The best order of 8 unequal screened charges in a linear harmonic trap

8 classical particles move on the x axis: 4 of kind A (charge q = 1, trap energy 0.5x²), 3 of kind B (charge q = 2, trap energy 0.5x²) and 1 of kind C (charge q = 4, trap energy 0.5x²). A pair at distance r adds qq′ exp(−r)/r. Find the order in the ground state, and enclose its energy E₀.

Bounds, including the cost of other orders, are rounded outwards (lower ones down, upper ones up), and the closest rival's energy down and its slack up. Percentages come from the printed bounds.

Clusters first. Write each trap energy as kx²/2. The k total 8, so Lagrange's identity bounds the trap energy below by Σ_pairs kk′r²/16, and each pair can be minimized alone.
pair | number | energy | best r | minimum
AA | 6 | (1/16)r² + exp(−r)/r | 1.61 | 0.2862
AB | 12 | (1/16)r² + 2 exp(−r)/r | 1.905 | 0.3831
AC | 4 | (1/16)r² + 4 exp(−r)/r | 2.231 | 0.5037
BB | 3 | (1/16)r² + 4 exp(−r)/r | 2.231 | 0.5037
BC | 3 | (1/16)r² + 8 exp(−r)/r | 2.586 | 0.6510
So E₀ ≥ 11.79. The sum of a triple's three such pair energies has the minimum (certified as below) AAA 1.0771 (×4), AAB 1.2835 (×18), AAC 1.5383 (×6), BAB 1.5048 (×12), BAC 1.7771 (×12), BBB 1.9772 (×1), BBC 2.3012 (×3). Each pair lies in 6 triples, and dividing the total by 6 gives E₀ ≥ 14.15. The 70 clusters of 4, divided by 15, give 16.19. The 56 clusters of 5, divided by 20, give 18.03.

In a fixed order each pair energy is convex in x′ − x, so it lies above its tangent at trial positions, a constant force qq′ e⁻ʳ(1 + r)/r². The particles then decouple. With G the net force on one from the others, minimizing kx²/2 − Gx gives E ≥ E_trial − Σ (kx − G)²/(2k) for that whole order. Take BBAAAABC at −2.73, −1.63, −0.86, −0.3, 0.23, 0.78, 1.55, 2.95. For each later particle, a row gives the distance, the pair energy and the force on that particle.
B₁ | 1.1, 1.21, 2.3108 | 1.87, 0.165, 0.253 | 2.43, 0.072, 0.1023 | 2.96, 0.035, 0.0468 | 3.51, 0.017, 0.0219 | 4.28, 0.013, 0.016 | 5.68, 0.005, 0.0057
B₂ | 0.77, 1.203, 2.7645 | 1.33, 0.398, 0.6967 | 1.86, 0.167, 0.2574 | 2.41, 0.075, 0.1055 | 3.18, 0.052, 0.0688 | 4.58, 0.018, 0.0218
A₃ | 0.56, 1.02, 2.8415 | 1.09, 0.308, 0.5914 | 1.64, 0.118, 0.1904 | 2.41, 0.075, 0.1055 | 3.81, 0.023, 0.0294
A₄ | 0.53, 1.111, 3.206 | 1.08, 0.314, 0.6056 | 1.85, 0.17, 0.2619 | 3.25, 0.048, 0.0624
A₅ | 0.55, 1.049, 2.9563 | 1.32, 0.405, 0.7114 | 2.72, 0.097, 0.1325
A₆ | 0.77, 1.203, 2.7645 | 2.17, 0.21, 0.3075
B₇ | 1.4, 1.409, 2.4156
particle | G | kx | slack
B₁ | −2.7565 | −2.73 | 0.00035
B₂ | −1.6039 | −1.63 | 0.00034
A₃ | −0.7407 | −0.86 | 0.0071
A₄ | −0.4954 | −0.3 | 0.019
A₅ | 0.3014 | 0.23 | 0.0025
A₆ | 0.8077 | 0.78 | 0.00038
B₇ | 1.5125 | 1.55 | 0.00070
C₈ | 2.9749 | 2.95 | 0.00031
The rows' pair energies sum to 1.517 + 1.913 + 1.544 + 1.643 + 1.551 + 1.413 + 1.409, and the trap adds 11.353. The minimum for BBAAAABC is therefore in [22.312, 22.343].

trial for BBAAAABC | lower | upper | gap/E₀
equal spacing 0.8 from −2.8, matched to the equilibrium | −70 | 27 | 434%
equilibrium rounded to 0.1 | 18.6 | 22.5 | 17%
equilibrium rounded to 0.01 | 22.312 | 22.343 | 0.14%
equilibrium rounded to 0.001 | 22.342056 | 22.342136 | 0.00036%
Measured from the final upper bound, the cluster bounds leave 47%, 37%, 28% and 19%.

The closest rival, BBAAABAC, taken at −2.76, −1.66, −0.89, −0.34, 0.2, 0.91, 1.65, 2.88, has the unbalanced forces −0.003, 0.02, −0.0002, 0.041, 0.024, −0.149, 0.114, −0.037, so it can't go below its energy less its slack, 22.747 − 0.020 = 22.727. Certifying all 140 orders (up to reflection) at their equilibria, in interval arithmetic, took 0.2 s. The table has the lowest 14 and the highest two.
rank | order | spacings | E, at least
1 | BBAAAABC | 1.10, 0.77, 0.55, 0.54, 0.55, 0.77, 1.40 | 22.342132
2 | BBAAABAC | 1.10, 0.77, 0.55, 0.54, 0.71, 0.75, 1.22 | 22.747
3 | BABAAABC | 0.93, 0.74, 0.71, 0.54, 0.55, 0.77, 1.40 | 22.803
4 | BBBAAAAC | 1.09, 0.93, 0.70, 0.54, 0.55, 0.60, 1.22 | 22.810
5 | BBAABAAC | 1.10, 0.77, 0.55, 0.69, 0.69, 0.60, 1.22 | 22.949
6 | BBABAAAC | 1.09, 0.77, 0.70, 0.68, 0.55, 0.60, 1.22 | 22.965
7 | BAAAABBC | 0.94, 0.59, 0.55, 0.54, 0.70, 0.93, 1.39 | 22.970
8 | BAABAABC | 0.93, 0.59, 0.69, 0.69, 0.55, 0.77, 1.40 | 23.043
9 | BAAABABC | 0.93, 0.59, 0.55, 0.68, 0.70, 0.77, 1.39 | 23.091
10 | BABAABAC | 0.93, 0.74, 0.71, 0.54, 0.70, 0.75, 1.22 | 23.221
11 | BABABAAC | 0.93, 0.74, 0.71, 0.69, 0.69, 0.60, 1.21 | 23.44
12 | BAABABAC | 0.93, 0.59, 0.69, 0.69, 0.71, 0.74, 1.22 | 23.47
13 | BABBAAAC | 0.93, 0.73, 0.87, 0.68, 0.55, 0.59, 1.21 | 23.50
14 | BAAABBAC | 0.93, 0.59, 0.55, 0.68, 0.87, 0.74, 1.21 | 23.57
139 | AABBBCAA | 0.67, 0.70, 0.84, 0.83, 1.08, 0.89, 0.67 | 29.32
140 | AABBCBAA | 0.66, 0.70, 0.84, 1.05, 1.05, 0.70, 0.66 | 29.85
The first equilibrium's energy is at most 22.342133. So 22.342132 ≤ E₀ ≤ 22.342133, and the ground state is BBAAAABC. Any inequivalent order costs at least 0.40 more, about 1.8% of E₀.